Delsarte–Yudin bounds for 112 axes on ℝP⁷ with the Riesz repulsion 1/r⁶

N = 112 undirected axes in ℝ⁸ act as classical particles. Two at an angle θ have the distance r = sin θ. The energy E sums 1/r⁶ over all 6216 pairs, and E₀ is its minimum.

Bounds are rounded outwards (lower ones down, upper ones up). Gaps come from the printed bounds, and shares of the gap are rounded so that they add up.

With t = cos²θ, a pair has f(t) = 1/(1 − t)³. The zonal polynomials of ℝP⁷ are P₁ = (8t − 1)/7, P₂ = (40t² − 20t + 1)/21, P₃ = (896t³ − 840t² + 180t − 5)/231, P₄ = (3840t⁴ − 5376t³ + 2240t² − 280t + 5)/429, … By the addition theorem, each structure factor S_k = 1 + (1/56) Σ_pairs P_k(t) is a sum of squares. For h = Σ c_k P_k,
E = 6272 c₀ − 56 h(1) + Σ_pairs (f − h) + 56 Σ_(k≥1) c_k S_k,
so E₀ ≥ 6272 c₀ − 56 h(1) if h ≤ f and c₁, c₂, … ≥ 0.

Where should h touch f? The uniform moments are ⟨t^j⟩ = 1/8, 3/80, 1/64, … If S₁ to S_m vanished, a particle's 111 partners would have Σ t^j = 112⟨t^j⟩ − 1 = 13, 16/5, 3/4, … up to j = m. Rule m, the Gauss or Radau quadrature for these sums, puts w partners at each root t of a polynomial. As f's derivatives are nonnegative, its Hermite interpolant there is an h ≤ f. Each has c_k ≥ 0, and proves E₀ ≥ 56 Σ w f. The last column is the rule's own 1 + Σ w P_(m+1)(t), which no real configuration can make negative. All entries are calculated from the unrounded t and w.
m | polynomial | t (w) | f(t) | lower bound | S_(m+1)
1 | 111t − 13 | 0.117 (111) | 1.453 | 9032 | −3.2
2 | t(65t − 16) | 0 (58.19), 0.246 (52.81) | 1.000, 2.334 | 10162.1 | 0.15
At m = 3, 380t² − 85t − 1 has a root outside (0, 1). Rule 2 has S₄ = 2.4, S₅ = 0.058, S₆ = 1.3, S₇ = 1.0, S₈ = 0.96, and nothing negative up to k = 14, so by duality those degrees add nothing.

For an explicit h of degree 2, round the nodes to 0, 0.25, 0.25 (doubled where h is tangent). Calculated unrounded and shown to 5 decimals, f's divided differences are
order 0: 1, 2.37037, 2.37037
order 1: 5.48148, 9.48148
order 2: 16
h = 1 + 5.48148t + 16t(t − 0.25)
= 1 + 1.48148t + 16t²
= 1.78519 + 8.2963 P₁ + 8.4 P₂.
Here f − h = t(t − 0.25)² f⁽³⁾(ξ)/6 ≥ 0, h(1) = 18.4815 and E₀ ≥ 10161.

The best of 1000 numerical descents has, numerically, 9 kinds of site, with t from 0 to 0.306. Its verified energy gives 10162.1 ≤ E₀ ≤ 10190.7. Random positions average 19891, so the correlation energy (the amount that the upper bound saves) is 9700. Relative to the correlation energy, the gap is 12% at degree 1 and 0.29% at 2.

Of the remaining gap of 28.6, Σ (f − h) supplies 49.5% (all shares are uncertified, and from unrounded values). Here the trial's pairs are assigned to the relaxed optimum's nearest shell in t:
r | partners, relaxed | partners, trial | share of gap
0.868 | 52.8 | 52.09 | 29.1%
1.000 | 58.2 | 58.91 | 20.4%
The S_k supply 50.5%. Forbidding P_k at degree 2 adds the last column to the relative gap. A 0 means zero within the solvers' tolerance.
k | c_k | relaxed S_k | trial S_k | share of gap | loss
1 | 8.23 | 0 | 0.0070 | 11.4% | 41%
2 | 8.25 | 0 | 0.024 | 39.1% | 12%

No slack term can exceed the gap, so a ground state has every r ≥ 0.54 (by interval bounds on the last f − h; the trial's least is 0.833) and S₁ ≤ 28.6/(56c₁) ≤ 0.063.